Exactly solvable pieces for the spin-1 Heisenberg model on the octahedral lattice

Spins 1 sit on the infinite octahedral lattice (corner-sharing octahedra, as the anions of a cubic perovskite). Its 3D cell has three sites (A1 to A3), and A2(−1,0,0) is A2 shifted by (−1,0,0) cells. Each cell's twelve bonds are equivalent, with J = 1: A1–A2, A1–A2(−1,0,0), A1–A2(0,0,1), A1–A2(−1,0,1), A1–A3, A1–A3(−1,0,0), A1–A3(0,1,0), A1–A3(−1,1,0), A2–A3, A2–A3(0,1,0), A2–A3(0,0,−1), A2–A3(0,1,−1).
H = Σ J Sᵢ·Sⱼ counts each bond once, with ħ = 1. Bound the ground-state energy per site, e.

Decimal bounds are rounded outwards (lower ones down, upper ones up). Gaps and percentages come from the printed numbers.

Let c be the mean of ⟨S·S⟩ over the bonds. There are 4 bonds per site, so e = 4c. An operator inequality on a small piece, averaged over its symmetry copies, constrains c in any state. Minimizing e under such constraints gives a lower bound. A piece's sites are numbered as listed, and a sum of spins shares its letter with its quantum number.

Single bonds allow −2 ≤ c ≤ 1, so e ≥ −8, with the optimum c = −2.

Stars.
(a) On the eight-arm star {A1, A2, A3, A2(−1,0,0), A2(0,0,1), A3(−1,0,0), A3(0,1,0), A2(−1,0,1), A3(−1,1,0)}, K = S₂+…+S₉ and T = S₁+K give S₁·K = (1/2)T(T+1) − (1/2)K(K+1) − 1, with minimum −9 at (K, T) = (8, 7) (next −8 at (7, 6), then −7 at (6, 5)). Its eight bonds give 8c ≥ −9, which the last optimum's −16 violates.
By (a), e = (1/2)(8c) ≥ −9/2, now at c = −9/8.

Simplices.
(b) On the triangle {A1, A2, A3}, T = S₁+S₂+S₃ gives S₁·S₂ + S₁·S₃ + S₂·S₃ = (1/2)T(T+1) − 3, with minimum −3 at T = 0 (next −2 at 1, then 0 at 2). Its three bonds give 3c ≥ −3, which the last optimum's −27/8 violates.
By (b), e = (4/3)(3c) ≥ −4, now at c = −1.

Complete multipartite pieces.
(c) On the complete bipartite graph of 2 + 4 sites {A1, A1(1,0,0), A2, A3, A2(0,0,1), A3(0,1,0)}, K = S₁+S₂, L = S₃+S₄+S₅+S₆ and T = K+L give K·L = (1/2)T(T+1) − (1/2)L(L+1) − (1/2)K(K+1), with minimum −10 at (K, L, T) = (2, 4, 2) (next −8 at (2, 3, 1)). Its eight bonds give 8c ≥ −10, which the last optimum's −8 satisfies.
They gain nothing, as c = −1 still satisfies the one inequality kept for these pieces.

Pieces with weighted inner bonds.
(d) On the 9-site piece {A1, A2, A2(0,0,1), A3, A3(0,1,0), A2(−1,0,0), A2(−1,0,1), A3(−1,0,0), A3(−1,1,0)}, K = S₂+S₃, L = S₄+S₅, M = K+L, N = S₆+S₇, P = S₈+S₉, Q = N+P, R = M+Q and T = S₁+R give 3S₁·R + N·P + K·L = (3/2)T(T+1) − (3/2)R(R+1) + (1/2)Q(Q+1) − (1/2)P(P+1) − (1/2)N(N+1) + (1/2)M(M+1) − (1/2)L(L+1) − (1/2)K(K+1) − 3, with minimum −21 at (K, L, M, N, P, Q, R, T) = (2, 2, 2, 2, 2, 2, 4, 3), (2, 2, 2, 2, 2, 3, 5, 4) and (2, 2, 3, 2, 2, 3, 6, 5) (next −20), up to swapping like groups of sites. Its 16 bonds, counted with their weights, give 32c ≥ −21, which the last optimum's −32 violates.
By (d), e = (1/8)(32c) ≥ −21/8, now at c = −21/32.

Trial states give upper bounds.
Point the spins in a plane, with A1 at 0°, A2 at 120°, A3 at 240° in every cell. Then c = cos 120°, so e ≤ −2.
Put A3 down and A1 and A2 up in every cell. Then 8 of 12 bonds are antiparallel, so c = −1/3 and e ≤ −4/3 < −1.3333.
On each antiparallel bond, with i up and j down, now apply exp(−2iθ SˣᵢSʸⱼ), and write s = sin θ, u = cos θ. These gates commute, and a partner of spin S shortens a site's mean spin by u^(2S). Summing 2S over a site's partners gives m = 8 (A1, A2) and 16 (A3). With g = uᵐ⁻¹, a gated bond's ⟨S·S⟩ is multiplied by gᵢgⱼ + s(gᵢ + gⱼ), and any other's by u^(2S) for each partner that its ends don't share:
  c = (1/3)u⁸ − (2/3)u²² − (2/3)su⁷ − (2/3)su¹⁵
At s = 0.1, c ≈ −0.40288 and e ≤ −1.6115.
Or isolate the octahedron {A1, A1(1,0,0), A2, A2(0,0,1), A3, A3(0,1,0)}, repeated by (1,1,0), (1,0,1) and (0,1,1). Rotation-averaged ground states make all other bonds vanish. On {A1, A1(1,0,0), A2, A2(0,0,1), A3, A3(0,1,0)}, K = S₁+S₂, L = S₃+S₄, M = S₅+S₆ and T = K+L+M give K·L + K·M + L·M = (1/2)T(T+1) − (1/2)M(M+1) − (1/2)L(L+1) − (1/2)K(K+1), with minimum −9 at (K, L, M, T) = (2, 2, 2, 0). So e ≤ (−9)/6 = −3/2 = −1.5.

Each row keeps the pieces above it, except in the last column. Gaps run from the exact fractions above to the −2 of the coplanar state, relative to its magnitude.
pieces added | inequalities kept for these pieces (the strongest for each left side) | e ≥ | gap | e ≥ from these and single bonds
single bonds | 2 | −8.0000 | 300% | −8.0000
stars | 1 | −4.5000 | 125% | −4.5000
simplices | 1 | −4.0000 | 100% | −4.0000
complete multipartite pieces | 1 | −4.0000 | 100% | −5.0000
pieces with weighted inner bonds | 2 | −2.6250 | 31% | −2.6250
The last column also rests on:
  for complete multipartite pieces, e = (1/2)(8c) ≥ −5
Of the inequalities kept in all rows together, one isn't printed above, as no bound in the table needs it.

So −2.6250 ≤ e ≤ −2.0000.